Torsional levels of pyridazine-4-carbaldehyde

Let φ be the C(also bonded to H and N)–C–C–O dihedral angle of pyridazine-4-carbaldehyde (SMILES O=Cc1ccnnc1). In cm⁻¹, on 2π-periodic functions,

H = −(d/dφ)F(d/dφ) + V, F = 1.84 + 0.01 cos φ + 0.09 cos 2φ,
V = 1131 + 65 cos φ − 1097 cos 2φ + 15 cos 3φ + 46 cos 4φ.

V was fitted to MP2/def2-TZVP energies along a relaxed scan (rms error 4 cm⁻¹), and F to the inverse reduced moment of inertia; the rounded numbers define H. Let E₀ < E₁ < … be the levels whose states are even in φ. Bound the ground level E₀ and the spacings above it, and find what they prove about the shape of pyridazine-4-carbaldehyde. All claims are about this model, not about experiment.

Bounds, including derived ones, the tabulated min U and any figure marked "at least", are rounded outwards (lower ones down, upper ones up). Percentages come from the printed numbers.

Between 0° and 180°, V peaks at 90° (2274.0). The well at 0° has V = 160.000 and V″ = 3452.00, so its harmonic quantum is √(2·1.94000·3452.00) = 115.731 and its harmonic ground level 217.866. The well at 180° has V = 0.000 and V″ = 3852.00, so its harmonic quantum is √(2·1.92000·3852.00) = 121.621 and its harmonic ground level 60.811.

For any S(φ), Barta's inequality with exp S gives E₀ ≥ min U, where U = V − (FS′)′ − FS′². A cosine series S makes U a polynomial in cos φ, whose minimum is checked by Sturm's theorem.

S = −31.4 cos φ gives U ≈ 246.101 + 6.172 cos φ − 234.599 cos 2φ + 13.226 cos 3φ + 68.184 cos 4φ, with the minima 91 at 20° and 60.198 at 173°.

S = −32.08 cos φ − 0.16 cos 2φ gives a U with the minima 60.914 at 29° and 60.220 at 172°.

S = −34.4051 cos φ + 0.09083 cos 2φ + 0.3647515 cos 3φ gives a U with the minima 60.456845 at 61°, 60.452464 at 168° and 60.452460 at 180°.

cosines in S | best min U found | distance to the upper bound 60.452710, relative to the zero-point energy 60.5 | time
1 | 60.19 | 0.43% | 90 ms
2 | 60.22 | 0.38% | 100 ms
3 | 60.45246 | 0.00041% | 200 ms

Excited levels need another argument. Keep cos mφ for m ≤ M. Within the omitted waves H ≥ 1.74m², and only the first 4 of them couple back, so a finite matrix bounds every level from below. That floor passes E₁ only from m ≈ √(217.6/1.74) = 11.2. The upper ends are Ritz values, and the results after this table use M = 30.

M | E₀ | E₁ | time
6 | [−206, 100] | [−139, 252] | 7 ms
12 | [−2, 62] | [70, 219] | 10 ms
18 | [60.442, 60.457] | [217.550, 217.562] | 20 ms
24 | [60.452707, 60.452711] | [217.559580, 217.559581] | 20 ms
30 | [60.452709, 60.452710] | [217.559580, 217.559581] | 30 ms

In this table Barta's bound with 3 cosines is passed at M = 24. The lowest harmonic level, 60.811, is too high by at least 0.35.

With E₁ in [217.559580, 217.559581], the spacing E₁ − E₀ is 157.10 to 157.11. The same truncation works in the other sector, where the bounds are subtracted before rounding. Among sin mφ, the lowest level is 120.51 to 120.52 above E₀. E₀ is about 2213.5 below the lowest peak, at 90°.

Which levels belong to the well at 0°? A Ritz vector's residual, over the certified distance to the neighbouring levels, bounds the error in any probability (Davis–Kahan), here by 2×10⁻⁶. The weights from 0° to 90°, with its symmetric images, are:

level | energy | weight
E₀ | [60.452709, 60.452710] | ≤ 0.001
E₁ | [217.559580, 217.559581] | ≥ 0.999

So E₁ is the first of these levels to lie mostly in that range, and it is below the well's rim, 2274.0. That conformer of pyridazine-4-carbaldehyde is 157.10 to 157.11 cm⁻¹ above the ground level. Against the well at 180°, the minima alone would say 160.00, and the harmonic levels 157.06.

Gaps and ratios use the printed bounds unless stated. Intermediate decimals and uncertified values are each rounded from full precision.